Frustrating spins 2 on a 6-site fragment of the face-centred cubic lattice

All 6 sites have spin s = 2. H = Σ J Sᵢ·Sⱼ over 9 bonds:
J = 1 on 1–2, 2–5, 3–5, 4–5, 5–6
J = x on 2–3, 2–4, 2–6, 3–6
As x rises from 0, bound the first point x* at which the ground state's total spin changes.

Bounds are rounded outwards (lower ones down, upper ones up), and the intercepts and slopes of the states' lines are rounded up. Percentages come from the printed bounds.

Write H = A + xB. For x ≤ 0, Lieb–Mattis applies to the sublattices {1,5} and {2,3,4,6}, of spins 2×2 = 4 and 4×2 = 8, so S = 4. Let E be the lowest energy with S = 4, and F that of the other 12 sectors. Certified diagonalization (0.1 s) gives, at x = 0:
S | multiplets | energy ≥ | slope ⟨B⟩ ≤
0 | 65 | −15.222 | −2.157
1 | 180 | −17.155 | 0.589
2 | 260 | −19.109 | 4.358
3 | 295 | −21.076 | 9.139
4 | 285 | −23.050 | 14.925
5 | 240 | −21.937 | 13.966
6 | 180 | −20.267 | 13.681
7 | 120 | −17.793 | 14.392
The 5 sectors left out have energy ≥ −14.307.

Split B into solvable pieces, with S(…) summing spins:
  0.5 S(2,3,6)² ≥ 0
  S₂·S₄ ≥ −2×(2 + 1) = −6
Subtract the squares' s(s+1) terms, 1.5×6 = 9. So B ≥ −6 − 9 = −15. By Weyl, F ≥ −21.937 − 15x while E's state at x = 0 gives E ≤ −23.049 + 14.925x, so x* ≥ 1.112/29.925 ≥ 0.0371.

E and F are concave, so they lie above their chords and below their states' lines ⟨A⟩ + x⟨B⟩. The spin holds while one of E's lines is under F's chords, and has changed once one of F's lines is under E's chords. A coarse scan first finds the spin changed at x = 1.5, so start there.
x = 1.5: E ≥ −28.676 with line −14.356 − 9.545x, and F ≥ −29.582 (S = 3) with line −12.463 − 11.412x.
  −23.049 + 14.925x minus F's chord is −1.112 at 0 and 28.9205 at 1.5, so x* ≥ 1.5×1.112/30.0325 ≥ 0.055.
  −12.463 − 11.412x minus E's chord is 10.587 at 0 and −0.905 at 1.5, so x* ≤ 1.5×10.587/11.492 ≤ 1.39.
x = 1: E ≥ −24.001 with line −14.933 − 9.066x, and F ≥ −24.001 (S = 3) with line −13.199 − 10.799x.
  −23.049 + 14.925x minus F's chord is −1.112 at 0 and 15.877 at 1, so x* ≥ 1×1.112/16.989 ≥ 0.065.
  −13.199 − 10.799x minus E's chord is 0.003 at 1 and −0.7215 at 1.5, so x* ≤ 1 + 0.5×0.003/0.7245 ≤ 1.01.
x = 0.5: E ≥ −19.884 with line −16.656 − 6.454x, and F ≥ −19.171 (S = 3) with line −15.639 − 7.062x.
  −23.049 + 14.925x minus F's chord is −1.112 at 0 and 3.5845 at 0.5, so x* ≥ 0.5×1.112/4.6965 ≥ 0.11.
x = 0.3: E ≥ −19.322 with line −20.715 + 4.647x, and F ≥ −18.728 (S = 3) with line −20.041 + 4.382x.
  [0, 0.3] is safe: at worst, where two of E's lines meet at 2.334/10.278, −19.659 < −19.508.
  [0.3, 0.5] is safe: at worst, where two of E's lines meet at 4.059/11.101, −19.015 < −18.874.
  −14.933 − 9.066x minus F's chord is −0.295 at 0.5 and 0.002 at 1, so x* ≥ 0.5 + 0.5×0.295/0.297 ≥ 0.9966.
x = 0.998: E ≥ −23.9819 with line −14.9366 − 9.0633x, and F ≥ −23.9785 (S = 3) with line −13.2043 − 10.7956x.
  [0.5, 0.998] is safe: at worst, at 0.998, −23.981 < −23.979.
  −14.9366 − 9.0633x minus F's chord is −0.0032734 at 0.998 and 0.0011 at 1, so x* ≥ 0.998 + 0.002×0.0032734/0.0043734 ≥ 0.9994.
  −13.2043 − 10.7956x minus E's chord is 0.0011 at 1 and −0.7217 at 1.5, so x* ≤ 1 + 0.5×0.0011/0.7228 ≤ 1.0008.

So 0.9994 ≤ x* ≤ 1.0008. The width is 0.14% of the lower end, and Weyl's bound reached 3.7% of that end. To first order in x, S = 3 would cross at (−21.076 + 23.05)/(14.925 − 9.139) ≈ 0.341. Classical spins start to cant near 0.250. Further diagonalization finds a ground state with S = 3 at x = 1.01, 1.5 and 2; S = 2 at x = 3, 5 and 10.